Partition function of an Ising spin glass on a random graph

Spins σ = ±1 on sites a to k have H = −ΣJσσ′ over 22 bonds.
J = 1: be, bk, cg, ci, ei, ej, fh, fj, jk
J = −1: ad, cf, de, dg, ef, ij
J = 3: ae, bi, fi
J = −3: bg, fk, hj, hk
Bound ln Z at kT = 4.

Bounds are rounded outwards (lower ones down, upper ones up), and the gaps between them come from the printed numbers.

As a trial state, keep only the tree ad, ae, be, bg, bi, cg, fi, fk, hj, hk. Correlations multiply along it, with t₁ = tanh(1/4) = 0.2449 and t₃ = tanh(3/4) = 0.6351, so the other bonds' J⟨σσ⟩ are: bk via if, −t₃³; cf via gbi, t₁t₃³; ci via gb, −t₁t₃²; de via a, t₁t₃; dg via aeb, −t₁²t₃²; ef via bi, −t₁t₃²; ei via b, t₁t₃; ej via bifkh, −t₁t₃⁵; fh via k, t₃²; fj via kh, −t₃³; ij via fkh, t₃⁴; jk via h, t₃². Gibbs–Bogoliubov adds (2t₁t₃ + 2t₃² − 2t₁t₃² − 2t₃³ − t₁²t₃² + t₁t₃³ + t₃⁴ − t₁t₃⁵)/T to 11 ln 2 + 3 ln cosh(1/4) + 7 ln cosh(3/4), so ln Z ≥ 9.671. Retuning the tree's correlations gives 9.711, with hk moving most, to −0.78.

If a random tree contains each bond with probability ρ, then H is the mean of tree models with couplings J/ρ, and convexity bounds ln Z from above. With the three trees
ae, bg, bk, cf, de, ei, ej, fi, hj, hk
ad, ae, bg, bi, cg, ef, fh, fk, ij, jk
ae, be, bg, bi, ci, dg, fi, fj, hj, hk
equally likely, ln Z ≤ 11 ln 2 + 7 ln cosh(3/4) + (8/3) ln cosh(9/8) + (1/3) ln cosh(9/4) ≤ 11.374. Weighting all spanning trees by Π|J| makes ρ = |J| times the effective resistance: it runs from about 0.24 on fj to about 0.83 on ae. The unrounded values give 11.420.

Any n sites can hold Σρ ≤ n − 1, and within that limit the best ρ evens out |J|/ρ. Taking the densest part each time, and then contracting it, gives the bonds among b, e, f, h, i, j, k, with Σ|J| = 24 for six tree bonds; then the rest, with Σ|J| = 12 for four tree bonds. So ln Z ≤ 11 ln 2 + 6 ln cosh(1) + 4 ln cosh(3/4) ≤ 11.261, whatever the signs.

Splitting Z by the relative signs of some spins merges them into one, which feels the sum of their fields. Each line bounds one branch's ln Z with its own best ρ, after any constant ΣJσσ′/T among the merged spins.
f = i: field 3b + h − 3k; 3/4 + 10 ln 2 + 4 ln cosh(15/16) + 2 ln cosh(3/4) + 2 ln cosh(5/8) + ln cosh(1/4) ≤ 10.145
f = −i: field −3b − 2c − 2e + h + 2j − 3k; −3/4 + 10 ln 2 + 3 ln cosh(13/12) + 2 ln cosh(1) + 4 ln cosh(3/4) ≤ 9.579
f = i = k: field 4b − 2h + j; 9 ln 2 + ln cosh(1) + 4 ln cosh(3/4) + 2 ln cosh(5/8) + ln cosh(1/4) ≤ 8.1037
f = i = −k: field 2b + 4h − j; 3/2 + 9 ln 2 + 2 ln cosh(1) + 2 ln cosh(3/4) + 3 ln cosh(7/12) + ln cosh(1/4) ≤ 9.6372
f = −i = k: field −2b − 2c − 2e − 2h + 3j; −3/2 + 9 ln 2 + 2 ln cosh(1) + 6 ln cosh(3/4) ≤ 7.1555
f = −i = −k: field −4b − 2c − 2e + 4h + j; 9 ln 2 + 4 ln cosh(1) + 4 ln cosh(3/4) ≤ 9.0066
The table sums Z over these branches and those of further splits, giving each its own retuned tree for the lower bound. The spins are picked greedily for the upper bound, in an untimed search. Gaps are relative to ln Z − 11 ln 2, which by enumeration is 2.250.
spins merged | ln Z ≥ | ln Z ≤ | gap | time
fi | 9.783 | 10.595 | 36% | 0.08 s
fik | 9.805 | 10.243 | 19% | 0.2 s
fike | 9.824 | 10.096 | 12% | 0.3 s
fikeg | 9.859 | 9.943 | 3.7% | 0.3 s
fikegh | 9.870 | 9.894 | 1.1% | 0.3 s
fikegha | 9.875 | 9.876 | 0.044% | 0.1 s

Of eleven rings of 3 bonds, cfi, efi, efj, eij, fhj, fij and fjk are frustrated; of 20 rings of 4 bonds, bedg, befi, beji, bgci, bifk, bijk, fhkj and fjhk are frustrated. Enumeration gives the levels −26 (×2), −24 (×4), −22 (×8), −20 (×20), … and ln Z = 9.875. Bethe's choice ρ = 1 gives 9.896, which the bounds already show to be too high. At other temperatures, without branching, ln Z is bounded as follows.
T | tree ≥ | exact | reweighted ≤
16 | 7.75 | 7.78 | 7.89
8 | 8.16 | 8.23 | 8.63
2 | 14.68 | 14.88 | 19.00
1 | 26.97 | 27.01 | 36.71